Quantum Max Cut on a graph with 9 vertices and 12 edges

On 9 qubits, hᵢⱼ = (1 − SWAPᵢⱼ)/2 projects on a singlet. Bound the top eigenvalue λ of Σ hᵢⱼ over the 12 edges 1–2, 1–3, 2–3, 2–8, 3–4, 4–5, 4–6, 5–6, 6–7, 7–8, 7–9, 8–9.

Bounds are rounded outwards (lower ones down, upper ones up). Percentages come from the printed bounds, and the share of λ that the matching achieves is rounded down.

Any state's score bounds λ from below. A maximum cut, {1,3,5,6,8,9} | {2,4,7}, misses 1–3, 5–6, 8–9, and scores 9/2 as a product state. Singlets on the matching 2–8, 3–4, 5–6, 7–9 leave 1/4 on the other edges, and score 4 + 8/4 = 6.

From above, a star of d edges has Σh ≤ (d+1)/2, so the positive parts of 2⟨h⟩ − 1 form a fractional matching. Its dual, yᵢ + yⱼ ≥ 1 with y = 1/2 on every vertex, gives λ ≤ (12 + 4.5)/2 = 8.25.

Squares of Hermitian operators are nonnegative, and expand by h² = h and {hᵢⱼ, hᵢₖ} = (hᵢⱼ + hᵢₖ − hⱼₖ)/2. Images are under the 6 symmetries generated by (2 3)(4 8)(5 9)(6 7) and (1 5 9)(2 4 7)(3 6 8).
  (4 − 2h₁₂ − h₂₃ − 3h₂₈)² = 16 − 8h₁₂ − 4.5h₂₃ − 10.5h₂₈ − h₁₃ − 3h₁₈ − 1.5h₃₈, weight 1, 6 images
  (3 − 2(h₁₂ + h₁₃ + h₂₃))² = 9 − 6(h₁₂ + h₁₃ + h₂₃), weight 2, 3 images
The weighted sum is ≥ 0, with constant 6×16 + 3×2×9 = 150. Dropping non-edges, each coefficient of −h should reach 21:
  1–2, 1–3, 4–5, 5–6, 7–9, 8–9: 8 + 1 + 2×6 = 21
  2–3, 4–6, 7–8: 2×4.5 + 2×6 = 21
  2–8, 3–4, 6–7: 2×10.5 = 21
So λ ≤ 150/21 < 7.1429.

Diagonalization certifies 6.5619 ≤ λ ≤ 6.5620. Measured from the lower end, the stars are 26% off and these squares 8.9%. At level k of a hierarchy, a semidefinite program finds the best sum of squares of degree-k polynomials in Paulis or swaps:
  Pauli level 1 (8 moments): λ ≤ 8.6251, 31% off
  swap level 1 (80 moments): λ ≤ 6.8007, 3.6% off
  Pauli level 2 (80 moments, 0.1 s): λ ≤ 6.6784, 1.8% off
  swap level 1 plus products of two edges (199 moments, 0.2 s): λ ≤ 6.5722, 0.16% off

Uncertified ⟨h⟩ at swap level 1 (in brackets, one of several top eigenstates, symmetrized), for one edge of each symmetry class: 0.56 (0.56) on 1–2, 0.34 (0.29) on 2–3, 0.80 (0.78) on 2–8. The relaxation puts 12.226 on the 36 pairs within {1…9}, where a total spin ≥ 1/2 allows (9 − 1)(9 + 3)/8 = 12. That constraint alone gives 6.7883, closing 5% of the gap.

Total spin 9/2 scores 0. For each lower total spin S, the top eigenvalue, and its bound from swap level 1 with ⟨hS²⟩ = S(S+1)⟨h⟩ imposed:
  S = 7/2, irrep [8,1], dimension 9 − 1 = 8: 2.5; bound 2.566
  S = 5/2, irrep [7,2], dimension 36 − 9 = 27: 4.666; bound 4.840
  S = 3/2, irrep [6,3], dimension 84 − 36 = 48: 6.075; bound 6.231
  S = 1/2, irrep [5,4], dimension 126 − 84 = 42: 6.562; bound 6.783
Only S = 1/2 has a bound reaching λ.

By the printed squares alone, the matching achieves 6/7.1429 ≥ 83.9% of λ.